Grand potential of free fermions on the square lattice with third neighbours at T = 1/2

The infinite square lattice with third neighbours has a site at each integer (r₁,r₂). Sites that differ by (1,0) or (0,1) share a bond of type 1, and those that differ by (2,0) or (0,2) share a bond of type 2. Spinless fermions hop with the one-particle matrix h, whose elements are −2 on type 1 and −1 on type 2, with site energies 2 measured from the chemical potential. With Boltzmann's constant 1, bound W = 1 − T ln 2 − Ω, where Ω is the grand potential per site.

Bounds are rounded outwards (lower ones down, upper ones up), and the gaps between them come from the printed numbers.

Over h's eigenvalues ε, Ω = ⟨ε⟩/2 − T⟨ln 2cosh(ε/2T)⟩. So W is the mean of g(x) = (1/2) ln cosh(√x) over the spectrum of x = h². As a sum of T ln(1 + x/ν²) over Matsubara frequencies ν, g has derivatives of alternating sign. The largest absolute row sum of h is 14, so x ≤ 196.

Summing the squares in a row of hᵏ gives the diagonal of h²ᵏ.
h²: 5×2² + 4×1² = 24; h⁴: 24² + 4×8² + 16×4² + 4×2² + 4×1² = 1108; h⁶: 4×96² + 80² + 4×45² + 8×24² + 20×12² + 4×10² + 16×6² + 8×3² + 4×1² = 59904.

For k = 0, 1, …, the moments mₖ = ⟨xᵏ⟩ begin 1, 24, 1108, 59904, 3577508, 232735264, 16365641296, 1232413285120. The means of (196 − x)xᵏ begin 172, 3596, 157264, 8163676, 468456304, 29250470448.

A Gauss, Radau or Lobatto rule replaces the spectrum by a few weighted nodes with the same moments up to order K, fixing none, one or both ends of x's range as nodes. The others are the roots of a polynomial that is orthogonal under the weight which vanishes at those ends. The rule integrates a Hermite interpolant of g, whose remainder has one sign, so rules with a node at 0 give lower bounds and the others upper bounds.
K = 1: Lobatto gives (43/49) g(0) + (6/49) g(196), so W ≥ 0.814.
   Gauss gives g(24), so W ≤ 2.103.
K = 2: Radau gives (133/277) g(0) + (144/277) g(277/6), so W ≥ 1.585.
   Radau gives 0.9823 g(899/43) + (133/7529) g(196) ≈ 1.905 + 0.118, so W ≤ 2.023.
K = 3: Lobatto gives 0.4580 g(0) + 0.5400 g(43.73) + 0.001957 g(196) ≈ 0 + 1.598 + 0.013, so W ≥ 1.611.
   Gauss, from the roots of 133x² − 8328x + 52508, gives 0.6510 g(7.113) + 0.3490 g(55.50) ≈ 0.6441 + 1.1790, so W ≤ 1.824.
K = 4: Radau, from the roots of 13127x² − 1217910x + 23461853, gives 0.3741 g(0) + 0.4448 g(27.29) + 0.1811 g(65.49) ≈ 0 + 1.0077 + 0.6700, so W ≥ 1.677.
   Radau, from the roots of 882387x² − 52414433x + 289038325, gives 0.622145 g(6.15153) + 0.3774877 g(53.24920) + 0.0003670 g(196) ≈ 0.558085 + 1.246475 + 0.002442, so W ≤ 1.808.

Gaps are relative to the last row's midpoint, W ≈ 1.73, and some odd K are skipped.
K | W ≥ | W ≤ | gap/W
5 | 1.686 | 1.768 | 4.7%
6 | 1.712 | 1.764 | 3.0%
7 | 1.715 | 1.748 | 1.9%
8 | 1.725 | 1.746 | 1.2%
10 | 1.7304 | 1.7397 | 0.54%
12 | 1.7329 | 1.7372 | 0.25%
14 | 1.7339 | 1.7360 | 0.12%
16 | 1.73441 | 1.73537 | 0.055%
18 | 1.73464 | 1.73509 | 0.026%
20 | 1.73473 | 1.73496 | 0.013%
These rules and 20 exact moments took 0.2 s. The high-temperature series begins 6 − 277/6 + 3328/5 − 15204409/1260 ≈ −11442, with growing terms. Over a range of T, K = 8 gives:
T | W ≥ | W ≤
2 | 1.097700 | 1.097723
1 | 1.4798 | 1.4820
1/2 | 1.725 | 1.746
1/4 | 1.855 | 1.908
1/8 | 1.920 | 1.995

Now reverse the hopping's sign on the (0,1) and (2,0) bonds.
h²: 5×2² + 4×1² = 24; h⁴: 24² + 2×12² + 6×8² + 14×4² + 4×2² + 4×1² = 1492; h⁶: 2×144² + 128² + 2×96² + 2×93² + 4×48² + 2×45² + 2×38² + 4×36² + 8×24² + 2×18² + 16×12² + 2×10² + 14×6² + 8×3² + 4×1² = 123264.
The moments become 1, 24, 1492, 123264, 11440804, 1127313184, …, first differing at m₂. With the same K for both models, it takes K = 6 to prove that this raises Ω, by W ≤ 1.699 against the old bound, W ≥ 1.712.